Stark shift of 4-methyl-1H-imidazole at 8 kV/cm

Treat 4-methyl-1H-imidazole (SMILES Cc1c[nH]cn1) as a rigid rotor with principal axes a, b and c, ignoring nuclear spin. Its calculated dipole (B3LYP/def2-SVPD) is 2.09 D along the a axis and 2.7 D along the b axis. With no angular momentum about the field, a state is a function of the field's direction n = (x, y, z) in the frame (a, b, c). In GHz, with its rounded rotational constants, a coupling of 0.5034 per D·kV/cm and L = −i n×∇ on the unit sphere,

H = 8.97 L_x² + 3.49 L_y² + 2.56 L_z² − 8.4x − 10.9y.

Bound its lowest eigenvalue E, and how well 8 kV/cm orients the dipole. All claims are about this model, not about experiment.

Bounds, including derived ones and any figure marked "at least", are rounded outwards (lower ones down, upper ones up), and the field term's minimum is rounded down. Gaps and percentages come from the printed bounds.

The field term alone gives E ≥ −13.7612. To use the kinetic energy, take Barta's bound E ≥ min Hψ/ψ with ψ = exp(k·n). The linear part of this local energy is (6.05k_x − 8.4)x + (11.53k_y − 10.9)y, when k_z = 0, and the rest is −8.97(n×k)_x² − 3.49(n×k)_y² − 2.56(n×k)_z². Cancelling the linear part, with k ≈ (1.39, 0.945, 0), proves E ≥ −14.75, worse than before. The better choice k = (0.7, 0.58, 0) has

Hψ/ψ ≈ −4.165x − 4.213y − 0.861x² + 2.079xy − 1.254y² − 4.728z².

Add 4.73(x² + y² + z² − 1), which is zero, and complete the squares:

3.869(x + 0.2687y − 0.5383)² + 3.196(y − 0.4839)² + 0.002392z² − 6.6.

Done in exact fractions, this gives E ≥ −6.60.

From above, k = (0.9, 0.74, 0) has |⟨n⟩| = coth 2|k| − 1/(2|k|) = 0.589976, with |k| = 1.16516, and energy (0.589976/1.16516)(3.025·0.9² + 5.765·0.74² − 8.4·0.9 − 10.9·0.74). Hence E ≤ −5.073.

For a convergent ladder, keep the spherical harmonics up to J, and within the rest replace the field term by its minimum, about −13.7612. That lowers H and leaves only shell J + 1 coupled; higher shells lie above 2.56(J + 2)(J + 3) − 13.7612. At J = 0 the coupled levels solve E = −8.4²/[3(−7.71 − E)] − 10.9²/[3(−2.23 − E)], the rest of shell 1 lies at −1.30, and the bound is the least of all these.

J | lower | Ritz (upper) | gap/|E| | time
0 | −12 | 0 | 234% | 4 ms
1 | −5.60 | −4.64 | 19% | 6 ms
2 | −5.139 | −5.115 | 0.47% | 4 ms
3 | −5.13213 | −5.13186 | 0.0053% | 7 ms
4 | −5.1320769 | −5.1320752 | 3.3×10⁻⁵% | 8 ms
5 | −5.1320767 | −5.1320766 | 1.9×10⁻⁶% | 8 ms

So the exponentials miss E by 29% from below and 1.2% from above, and the ladder passes them at J = 1 and J = 2. Second-order perturbation theory, −(8.4²/6.05 + 10.9²/11.53)/3 = −7.32, is too low by at least 2.1. Harmonic libration about the field, with quanta 8.394 and 13.81, gives half their sum less 13.7612, or −2.659, too high by at least 2.4. Taken alone, the dipole along a gives [−2.9203, −2.9202] and the dipole along b gives [−2.9355, −2.9354]; their sum is too low by at least 0.72.

E is concave in the field, and its slope against the relative field is −√(8.4² + 10.9²)⟨cos⟩, for the angle between dipole and field. At 7.92 and 8.08 kV/cm it is at least −5.05172 and −5.21274, against at most −5.13207 midway. So (−5.05172 + 5.13207)/0.01 ≤ √(8.4² + 10.9²)⟨cos⟩ ≤ (−5.13207 + 5.21274)/0.01, and for 4-methyl-1H-imidazole ⟨cos⟩ lies in [0.5838, 0.5863]. The last Ritz state has ⟨n⟩ = (0.463, 0.382, 0), uncertified, for a dipole along (0.61, 0.792, 0). The next eigenvalue of this H, 6.05 above E without a field, lies in [4.787017, 4.787018] by the last row's matrices, which is 9.91909 to 9.91910 above it.

Gaps and ratios use the printed bounds unless stated. Intermediate decimals and uncertified values are each rounded from full precision, but the libration estimate uses the printed ones. The comparisons with E use the table's best bounds, which are tighter than the worked exponentials'.